Sturmian bounds for H₉⁸⁺ as a piece of the honeycomb lattice

Nuclei 1–9, each of charge 1, are fixed in the xy plane at (0,0), (0,2), (0,4), (1,1), (1,3), (3,1), (3,3), (4,0) and (4,4), with x in units of 0.3 and y in units of 0.3√3. An electron in ℝ³, at distances r₁, …, r₉ from them, has H = −½Δ − 1/r₁ − … − 1/r₉ in atomic units. We enclose its ground energy E.

Bounds are rounded outwards (lower ones down, upper ones up), and the ratios Mv/v up for E's lower bound and down for its upper one. Gaps and percentages of −E come from the printed bounds.

The point group C₂v makes the sites within {1,3}, {4,5}, {6,7} and {8,9} equivalent. The table gives the distances Rᵢⱼ, the potential of the other charges Zⱼ, and ⟨H⟩ (rounded up) in each nucleus's own 1s orbital. Distances, overlaps and matrices are shown rounded, but used unrounded.
site | to 1,3 | to 2 | to 4,5 | to 6,7 | to 8,9 | Σ Zⱼ/Rᵢⱼ | 1s energy
1 | 2.08 | 1.04 | 0.6, 1.59 | 1.04, 1.8 | 1.2, 2.4 | 6.51 | −5.40
2 | 1.04 (×2) | – | 0.6 (×2) | 1.04 (×2) | 1.59 (×2) | 8.44 | −6.21
4 | 0.6, 1.59 | 0.6 | 1.04 | 0.6, 1.2 | 1.04, 1.8 | 8.94 | −6.26
6 | 1.04, 1.8 | 1.04 | 0.6, 1.2 | 1.04 | 0.6, 1.59 | 8.24 | −6.11
8 | 1.2, 2.4 | 1.59 | 1.04, 1.8 | 0.6, 1.59 | 2.08 | 6.18 | −5.24
Site 4 gives E ≤ −6.26, and merging all 9 units of charge gives E ≥ −40.5.

In the inner product of −½Δ + k²/2, k/rᵢ = Σₙ Pᵢₙ/n, where Pᵢₙ projects on the n² Sturmians of shell n about site i (hydrogen orbitals, all with exponent k). So H ≥ −k²/2 exactly when K = Σ ZᵢPᵢₙ/n is at most k (Birman–Schwinger). Past shell N, replacing 1/n by 1/(N+1) raises K and gives a lower bound on E, while replacing it by 0 gives an upper bound. As Σₙ Pᵢₙ = 1, either leaves a finite matrix.

For N = 1, K ≤ 4.5 + ½Σ ZᵢPᵢ₁, and that sum's nonzero eigenvalues are those of Mᵢⱼ = S(Rᵢⱼ)Zⱼ, with the overlap S(R) = (1+kR)e^(−kR). For a positive v, the top one lies between the least and greatest (Mv)ᵢ/vᵢ (Collatz–Wielandt). At k = 5.3, S(0.6) = 0.174, S(1.04) = 0.026, S(1.2) = 0.013, S(1.59) = 0.0021, S(1.8) = 0.00076 and the rest are under 0.0005. Here are M, with its columns summed over equivalent sites, and a v:
M | 1,3 | 2 | 4,5 | 6,7 | 8,9 | v | Mv/v
1 | 1.000 | 0.026 | 0.176 | 0.027 | 0.013 | 1 | 1.243
2 | 0.053 | 1 | 0.348 | 0.053 | 0.004 | 1 | 1.458
4 | 0.176 | 0.174 | 1.026 | 0.187 | 0.027 | 1 | 1.590
6 | 0.027 | 0.026 | 0.187 | 1.026 | 0.176 | 1 | 1.443
8 | 0.013 | 0.002 | 0.027 | 0.176 | 1.000 | 1 | 1.219
So K ≤ 4.5 + 1.590/2 ≤ 5.3, and E ≥ −14.045.
For the upper bound, K ≥ Σ ZᵢPᵢ₁. At k = 2.75, S(0.6) = 0.509, S(1.04) = 0.221, S(1.2) = 0.159, S(1.59) = 0.068, S(1.8) = 0.042, S(2.08) = 0.022 and S(2.4) = 0.010. Here are M, with its columns summed over equivalent sites, and a v:
M | 1,3 | 2 | 4,5 | 6,7 | 8,9 | v | Mv/v
1 | 1.022 | 0.221 | 0.577 | 0.264 | 0.169 | 5 | 2.803
2 | 0.443 | 1 | 1.018 | 0.443 | 0.136 | 8 | 2.750
4 | 0.577 | 0.509 | 1.221 | 0.668 | 0.264 | 8 | 2.806
6 | 0.264 | 0.221 | 0.668 | 1.221 | 0.577 | 7 | 2.755
8 | 0.169 | 0.068 | 0.264 | 0.577 | 1.022 | 4 | 2.906
So K reaches 2.750 ≥ 2.75, and E ≤ −3.78125.

More shells, with k tuned, give these bounds in interval arithmetic. Only functions invariant under C₂v are needed, as the ground state is positive.
N | functions | tail 9/(N+1) | lower | upper | gap/(−E) | time
1 | 5 | 9/2 | −13.7 | −3.8 | 114% | 20 ms
2 | 19 | 3 | −9.66 | −6.04 | 42% | 20 ms
3 | 47 | 9/4 | −8.92 | −7.56 | 16% | 20 ms
4 | 93 | 9/5 | −8.75 | −8.30 | 5.2% | 40 ms
6 | 258 | 9/7 | −8.695 | −8.631 | 0.74% | 60 ms
8 | 550 | 1 | −8.686 | −8.666 | 0.23% | 0.2 s
12 | 1659 | 9/13 | −8.6818 | −8.6766 | 0.060% | 2.3 s
From N = 8 to 12 the gap falls like N^−3.3. The upper bound passes site 4's −6.26 by N = 3. An uncertified Ritz calculation in 423 Gaussians gives −8.6797.

A cut only misprices the weight beyond it. Here, uncertified, are the N = 12 trial state's weights ⟨Pᵢₙ⟩ in percent, the Gaussians' ⟨1/rᵢ⟩ = −∂E/∂Zᵢ, and the same derivative of the N = 2 lower bound.
site | n=1 | 2 | 3 | 4 | 5 | 6 | n>6 | ⟨1/rᵢ⟩ | at N=2
1 | 5.6 | 20.8 | 33.2 | 24.1 | 10.0 | 3.4 | 2.9 | 0.938 | 1.32
2 | 31.0 | 43.3 | 20.8 | 3.5 | 0.7 | 0.3 | 0.4 | 1.58 | 1.89
4 | 31.5 | 37.6 | 21.1 | 7.0 | 1.7 | 0.5 | 0.6 | 1.55 | 1.93
6 | 20.1 | 35.5 | 29.6 | 10.8 | 2.4 | 0.8 | 0.8 | 1.33 | 1.62
8 | 3.1 | 13.7 | 28.7 | 29.2 | 15.7 | 5.3 | 4.3 | 0.817 | 1.21
So ⟨−½Δ⟩ ≈ −8.680 + 2×0.938 + 1.58 + 2×1.55 + 2×1.33 + 2×0.817 ≈ 2.2. Cutting only some sites from 8 shells to 2 drops the lower bound from −8.686 to −9.052 for {8,9} (4.2% of −E), −8.941 for {1,3} (2.9%), −8.776 for {6,7} (1.0%), −8.747 for {4,5} (0.70%) and −8.702 for {2} (0.18%).

Multiplying every length by t, at N = 8, with the nuclear repulsion U ≥ 34.08/t:
t | E | gap/(−E) | E + U at least
0.25 | [−21.221, −21.209] | 0.057% | 115
0.5 | [−14.129, −14.116] | 0.092% | 54.0
0.75 | [−10.715, −10.699] | 0.15% | 34.7
1 | [−8.686, −8.666] | 0.23% | 25.3
1.25 | [−7.333, −7.308] | 0.34% | 19.9
1.5 | [−6.363, −6.332] | 0.49% | 16.3
2 | [−5.060, −5.015] | 0.90% | 11.9
E rises with t (Lieb–Simon), so each row's lower bound holds out to the next, starting from −40.5 at t = 0. That keeps E + U above hydrogen's −0.5 for all t ≤ 2.